BH₅⁹⁺ as a pentagonal pyramid: a two-sided bound from Temple's inequality, with the next level bounded by Sturmians

An electron moves around these fixed nuclei, with positions (x, y, z) in bohr:
  1: charge 5 at (0, 0, 0.003)
  2: charge 1 at (0.136, 0, −0.085)
  3: charge 1 at (0.042, 0.129, −0.085)
  4: charge 1 at (−0.11, 0.08, −0.085)
  5: charge 1 at (−0.11, −0.08, −0.085)
  6: charge 1 at (0.042, −0.129, −0.085)
E is the ground-state energy. In atomic units, without the constant repulsion between the nuclei, H = −∇²/2 + V, where V is the sum over the nuclei of −(charge)/(distance from the nucleus). Write Δ for ∇².
A variational calculation with many Gaussians gives E ≈ −35.608 (computed). It guides the search, but the proof does not rely on it. The task is to bound E from both sides, without a basis set. Proved bounds are rounded outwards at each step, and the window comes from the printed bounds.

Let E₁ be the next level among states that are even in y, as the lowest one is. On these states (H − E)(H − E₁) ≥ 0, as no level lies between. For a trial state with mean ⟨H⟩ < E₁ and variance σ² = ⟨H²⟩ − ⟨H⟩², that gives
  ⟨H⟩ − σ²/(E₁ − ⟨H⟩) ≤ E ≤ ⟨H⟩ (Temple's inequality).
E₁ may be replaced by a proved lower bound that is still above ⟨H⟩, but not by a variational estimate, which is too high. So first bound E₁ from below.

Let T = (k² − ∇²)/2. By the Birman–Schwinger principle, H has as many levels below −k²/2 as −kT⁻¹V has eigenvalues above k. For one nucleus of charge Z, that operator's eigenvalues are Z/n, and its eigenfunctions are the Sturmians of shell n, which are hydrogen-like orbitals that all have the exponent k. Keep the shells n ≤ N on each nucleus, and raise its other eigenvalues to Z/(N + 1). In the inner product ⟨f|T|g⟩, that gives
  −kT⁻¹V ≤ C + F,
where the number C is the sum of Z/(N + 1) over the nuclei, and F is the sum of Z(1/n − 1/(N + 1)) times the projection on each shell that is kept. F has finite rank, so its eigenvalues are those of a small matrix of the Sturmians' overlaps. These are polynomials times exponentials, such as (1 + kR) exp(−kR) for two 1s Sturmians a distance R apart. If C plus F's second largest eigenvalue on these states is at most k, then E₁ ≥ −k²/2. Each step tries one more shell on each group of nuclei, up to N = 3, and keeps the best if it gains enough. Here are the smallest such k, rounded up, as shells are added, where N is listed for the groups of nuclei {1} and {2, 3, 4, 5, 6}:
  N | size of the matrix | C | k | F's two largest eigenvalues | −k²/2, rounded down
  1, 1 | 4 | 5.000 | 5.26 | 4.198, 0.255 | −14
One more step, not shown, raises the bound by less than 5% of its distance from the computed E, so it is not kept. At k = 5.26, the condition was verified in interval arithmetic, which proves E₁ ≥ −14.

Terms that are alike share a coefficient, and are written as sums:
  Σ is over all the nuclei
  Σ_A is over nucleus 1
  Σ_K is over the pairs (1, 2), (1, 3), (1, 4), (1, 5) and (1, 6), 0.16 apart
  Σ_L is over the pairs (2, 3), (2, 6), (3, 4), (4, 5) and (5, 6), 0.16 apart
  Σ_T is over the triples (1, 2, 3), (1, 2, 6), (1, 3, 4), (1, 4, 5) and (1, 5, 6)
Inside a sum, a, b and d are the electron's distances from the first, second and third nucleus. So |∇a| = 1 and Δa = 2/a, and c = ∇a·∇b is the cosine of the angle between the directions to the two nuclei. Also r² = x² + y² + z².

Now take ψ = P, with P a combination of Slater-like functions, so that Hψ = VP − ΔP/2. The variance is the mean square of Hψ/ψ − ⟨H⟩, the deviation of the local energy. The tables of regions show where that is large, but do not steer the search. Each round scans a fixed list of functions, with exponents and constants sized from the variational calculation, skipping any that are nearly combinations of those in use. Of the candidates that do not raise ⟨H⟩ too far, it keeps the one that gives the least σ². The others shown are sampled afterwards, favouring a low σ² or ⟨H⟩ but leaving out near-ties with the one kept. These rounds are only computed, and the last state is then treated rigorously.

Using the computed E, draw an exponent at random near 0.9√(−2E), and round it. Start with equal orbitals on all the nuclei, P = Σ(exp(−7.5a)).
Then ⟨H⟩ ≈ −33.7 and σ² ≈ 350. Temple's correction is about 350/20 ≈ 18.

Round 1. The variance comes from these regions:
  region | probability | share of σ² | mean deviation there
  within 0.05 of nucleus 1 | 1% | 22% | −70
  within 0.05 of nucleus 2, 3, 4, 5 or 6 | 5% | 52% | 41
  in between | 84% | 26% | −1
  over 0.3 from every nucleus | 10% | under 0.5% | 1.4
Some of the candidates have these Laplacians:
  f = Σ_K(exp(−6a − 1.5b)), Δf = Σ_K((−12/a − 3/b + 38.25 + 18c) exp(−6a − 1.5b)).
  f = Σ_A(exp(−7.5a)), Δf = Σ_A((56.25 − 15/a) exp(−7.5a)).
  f = Σ_L(ab exp(−5a − 5b)), Δf = Σ_L((2a/b + 2b/a − 10a(2 + c) − 10b(2 + c) + 2c + 50ab(1 + c)) exp(−5a − 5b)).
With the coefficients that minimize σ² for each of the 88 candidates, the results include:
  function | its coefficient | ⟨H⟩ | σ²
  Σ_K(exp(−6a − 1.5b)) | 3.0 | −35.54 | 9.88
  Σ_A(exp(−7.5a)) | 5.5 | −35.48 | 46.1
  Σ_L(ab exp(−5a − 5b)) | 23 | −32.17 | 179
  Σ_L(exp(−7.5b)/(0.5 + a) + exp(−7.5a)/(0.5 + b)) | −0.24 | −33.98 | 90.0
Keep Σ_K(exp(−6a − 1.5b)). Rounded, P = Σ(exp(−7.5a)) + 3 Σ_K(exp(−6a − 1.5b)).
Then ⟨H⟩ ≈ −35.54 and σ² ≈ 9.9. Temple's correction is about 9.9/22 ≈ 0.45.

Round 2. The variance comes from these regions:
  region | probability | share of σ² | mean deviation there
  within 0.05 of nucleus 1 | 3% | 39% | 8
  within 0.05 of nucleus 2, 3, 4, 5 or 6 | 4% | 21% | 2
  in between | 84% | 33% | −0.6
  over 0.3 from every nucleus | 9% | 7% | 2.8
Some of the candidates have these Laplacians:
  f = Σ_K(b² exp(−7.5a)), Δf = Σ_K((6 − 15b²/a + 56.25b² − 30bc) exp(−7.5a)).
  f = Σ_K((a² − b²) exp(−10a)), Δf = Σ_K((−60a + 20b²/a + 100a² − 100b² + 40bc) exp(−10a)).
  f = Σ_K(a exp(−7.5b)), Δf = Σ_K((2/a − 15a/b + 56.25a − 15c) exp(−7.5b)).
  f = Σ_K((b − a) exp(−7.5b)), Δf = Σ_K((−2/a + 2/b − 30 + 15a/b − 56.25a + 56.25b + 15c) exp(−7.5b)).
With the coefficients that minimize σ² for each of the 86 candidates, the results include:
  function | its coefficient | ⟨H⟩ | σ²
  Σ_K(b² exp(−7.5a)) | −2.1 | −35.591 | 8.60
  Σ_T(exp(−2.5a − 2.5b − 2.5d)) | 6.8 | −35.552 | 1.92
  Σ_K((a² − b²) exp(−10a)) | 13 | −35.543 | 5.13
  Σ_K(a exp(−7.5b)) | −0.62 | −35.572 | 9.30
  Σ_K((b − a) exp(−7.5b)) | 2.0 | −35.551 | 2.16
Keep Σ_T(exp(−2.5a − 2.5b − 2.5d)). Rounded, P = Σ(exp(−7.5a)) + 11 Σ_K(exp(−6a − 1.5b)) + 7 Σ_T(exp(−2.5a − 2.5b − 2.5d)).
Then ⟨H⟩ ≈ −35.551 and σ² ≈ 1.9. Temple's correction is about 1.9/22 ≈ 0.086.
One more round finds a smaller σ², but it is below the search's preset floor on σ², so that state is not kept, and the search stops.

For the last state kept, integration with interval arithmetic on boxes, with separate bounds at the nuclei and far away, gives −35.5578 ≤ ⟨H⟩ ≤ −35.5438 and σ² ≤ 1.97. Temple's correction is at most 1.97/21.5 ≤ 0.0917, which proves −35.6495 ≤ E ≤ −35.5438, a window of 0.11.